Electrons at fillings 1/6, 3/10 and 1/2 of graphene's N = 2 Landau level, above a metal gate

Spin-polarized electrons on the infinite plane are confined to graphene's N = 2 Landau level, with ν particles per flux quantum. Lengths are in magnetic lengths ℓ, and energies in e²/ℓ. A metal plane at distance 1 gives each charge an opposite image. The pair potential is v(r) = 1/r − 1/√(r² + 4), with transform v̂(k) = 2π(1 − exp(−2k))/k. The level's form factor is F = 1 − (3/4)x + (1/16)x², with x = k². We bound ε, the least interaction energy per particle less the uniform mean field, in this projected model.

Bounds are rounded outwards: lower ones and their terms down, and upper ones (the trial states' energies) up. Gaps and percentages come from the printed numbers.

The guiding centres Rⱼ have a structure factor s = ⟨|Σⱼ exp(ik·Rⱼ)|²⟩/N ≥ 0, averaged over angles and without the mean density's peak. Write x = k² and [f] = ∫s f exp(−x/2) dx. A particle has on average aₘ = 2ν − 2(−1)ᵐ + [Lₘ] ≥ 0 partners of relative angular momentum m, with Laguerre's Lₘ(x). The statistics make aₘ = 0 for even m. With U = (1 − (3/4)x + (1/16)x²)² v̂/(4π), ε = ε₀ + [U]/2, where ε₀ = −½∫U exp(−x/2) dx = −0.19410, rounded down. Since s ≥ 0, any W ≤ U has [W] ≤ [U]. A certificate is a W whose moment the constraints bound from below. Interval arithmetic proves each inequality for all x > 0.

Those are the pair constraints. For three-fermion operators O, ⟨O†O + OO†⟩ ≥ 0 gives matrix conditions on the same unknowns. T2 is for a pair with odd m and a hole with angular momentum j about it, up to some m + j. Its diagonal is aₘ/4 + [ψ] ≥ 1, where ψ = 2(i!/(i + l)!) xˡ Lᵢ⁽ˡ⁾(x)² exp(−x/2), i = min(m, j) and l = |m − j|. T1 is for three particles, up to some total angular momentum, and starts with 3a₁ + a₃ ≥ 16 − 16/(3ν).

ν = 1/6.
W = 0.131L₀ + 0.042L₁ + 0.072L₂ + 0.058L₃ + 0.03L₄ + 0.007L₅ = 0.34 − 0.515x + 0.496x²/2 − 0.248x³/6 + 0.065x⁴/24 − 0.007x⁵/120 ≤ U

x | 0.5 | 1 | 1.4 | 2 | 5.3 | 7 | 13.3
U | 0.2196 | 0.0422 | 0.0020 | 0.0208 | 0.3197 | 0.2652 | 0.5931
W | 0.1395 | 0.0343 | 0.0018 | 0.0128 | 0.3163 | 0.2320 | 0.5850

So [W] = 0.252 − 0.68ν + 0.042a₁ + 0.058a₃ + 0.007a₅, and ε ≥ −0.19410 + 0.06933 = −0.12477.

ν = 3/10.
W = 0.0697L₀ + 0.0454L₂ + 0.0402L₃ + 0.0207L₄ + 0.0029L₅ = 0.1789 − 0.3087x + 0.3192x²/2 − 0.152x³/6 + 0.0352x⁴/24 − 0.0029x⁵/120 ≤ U

x | 0.5 | 1 | 1.8 | 4 | 6.9 | 10 | 16
U | 0.2196 | 0.0422 | 0.0076 | 0.2454 | 0.2724 | 0.0099 | 3.124
W | 0.0614 | 0.0059 | 0.0075 | 0.2271 | 0.2717 | −0.0314 | 3.111

So [W] = 0.1854 − 0.3578ν + 0.0402a₃ + 0.0029a₅, and ε ≥ −0.19410 + 0.03903 = −0.15507.

ν = 1/2. Use T2 for m = 1 and j = 1, with ψ = 2(1 − x)² exp(−x/2). The optimum with pair constraints alone violates it, with a₁/4 + [ψ] = 0.881.
W = 0.1001L₀ + 0.098525L₁ + 0.0617L₂ + 0.0305L₃ + 0.0127L₄ − 0.0004L₆ + 0.1181ψ = 0.303125 − 0.361825x + 0.2234x²/2 − 0.0733x³/6 + 0.0067x⁴/24 + 0.0024x⁵/120 − 0.0004x⁶/720 + 0.1181ψ ≤ U

x | 0.5 | 1.3 | 2.4 | 4 | 7 | 9.7 | 15
U | 0.2196 | 0.0067 | 0.0597 | 0.2454 | 0.2652 | 0.0249 | 1.876
W | 0.1946 | 0.0067 | 0.0594 | 0.2385 | 0.2512 | 0.0196 | 1.795

So [W] ≥ 0.02779 + 0.0075a₃ + 0.1181(a₁/4 + [ψ] − 1) + 0.023(3a₁ + a₃ − 16/3), and ε ≥ −0.19410 + 0.01389 = −0.18021.

Upper bounds come from Hartree–Fock states. Uniform occupation gives νε₀, and each density wave adds its direct energy less its exchange. One crystal that converged poorly, and one with nearly the same aₘ as another, are left out.

State | ν = 1/6 | ν = 3/10 | ν = 1/2
uniform occupation | −0.0323 | −0.0582 | −0.0970
stripes | −0.0890 (period 5.5) | −0.1178 (period 5.4) | −0.1463 (period 5.6)
triangular Wigner crystal | −0.1084 | −0.1151 | −0.1208
triangular crystal of 2-particle bubbles | −0.0707 | −0.1278 | −0.1414
triangular crystal of 3-particle bubbles | – | −0.0995 | −0.1427
triangular crystal of 4-particle bubbles | – | – | −0.1362

Optimized lower bounds follow, first from the pair constraints up to a given m, and last with one group of them left out.

Constraints | ν = 1/6 | ν = 3/10 | ν = 1/2 | Time
s ≥ 0 alone | −0.1941 | −0.1941 | −0.1941 | –
m ≤ 1 | −0.1941 | −0.1941 | −0.1941 | 0.03 s
m ≤ 3 | −0.1676 | −0.1803 | −0.1929 | 0.06 s
m ≤ 5 | −0.1239 | −0.1550 | −0.1876 | 0.07 s
m ≤ 7 | −0.1185 | −0.1549 | −0.1855 | 0.05 s
m ≤ 11 | −0.1177 | −0.1545 | −0.1854 | 0.07 s
m ≤ 15 | −0.1176 | −0.1542 | −0.1853 | 0.1 s
m ≤ 19 | −0.1175 | −0.1540 | −0.1853 | 0.1 s
pairs and T1 to 15 | −0.1175 | −0.1540 | −0.1704 | 0.2 s
pairs and T2 to 4 | −0.1175 | −0.1540 | −0.1793 | 0.1 s
pairs and T2 to 10 | −0.1174 | −0.1508 | −0.1687 | 0.3 s
pairs and T1 to 15 and T2 to 16 | −0.1171 | −0.1465 | −0.1658 | 1.2 s
m ≤ 19 without the statistics' zeros | −0.1176 | −0.1547 | −0.1866 | –
m ≤ 19 without aₘ ≥ 0 | −0.1917 | −0.1921 | −0.1927 | –

With gaps relative to the best trial state's gain over uniform occupation:
At ν = 1/6, −0.1171 ≤ ε ≤ −0.1084 (11%); T1 and T2 close 4.4% of the gap that pairs leave.
At ν = 3/10, −0.1465 ≤ ε ≤ −0.1278 (27%); T1 and T2 close 29% of the gap that pairs leave.
At ν = 1/2, −0.1658 ≤ ε ≤ −0.1463 (40%); T1 and T2 close 50% of the gap that pairs leave.

The first amplitudes at the relaxations' optima are uncertified, and 0 means under 0.0005.

m | 1 | 3 | 5 | 7
pseudopotential Vₘ | 0.124 | 0.113 | 0.0429 | 0.0215
ν = 1/6: aₘ with pair constraints | 0 | 0 | 0 | 0
with T1 and T2 | 0 | 0 | 0 | 0
in the best trial state | 0.002 | 0.05 | 0.29 | 0.81
ν = 3/10: aₘ with pair constraints | 0.55 | 0 | 0 | 5.57
with T1 and T2 | 0.60 | 0 | 1.39 | 1.70
in the best trial state | 1.02 | 0.20 | 0.73 | 1.33
ν = 1/2: aₘ with pair constraints | 1.82 | 0 | 3.00 | 3.80
with T1 and T2 | 1.66 | 0.74 | 2.97 | 1.81
in the best trial state | 1.77 | 1.32 | 1.85 | 2.26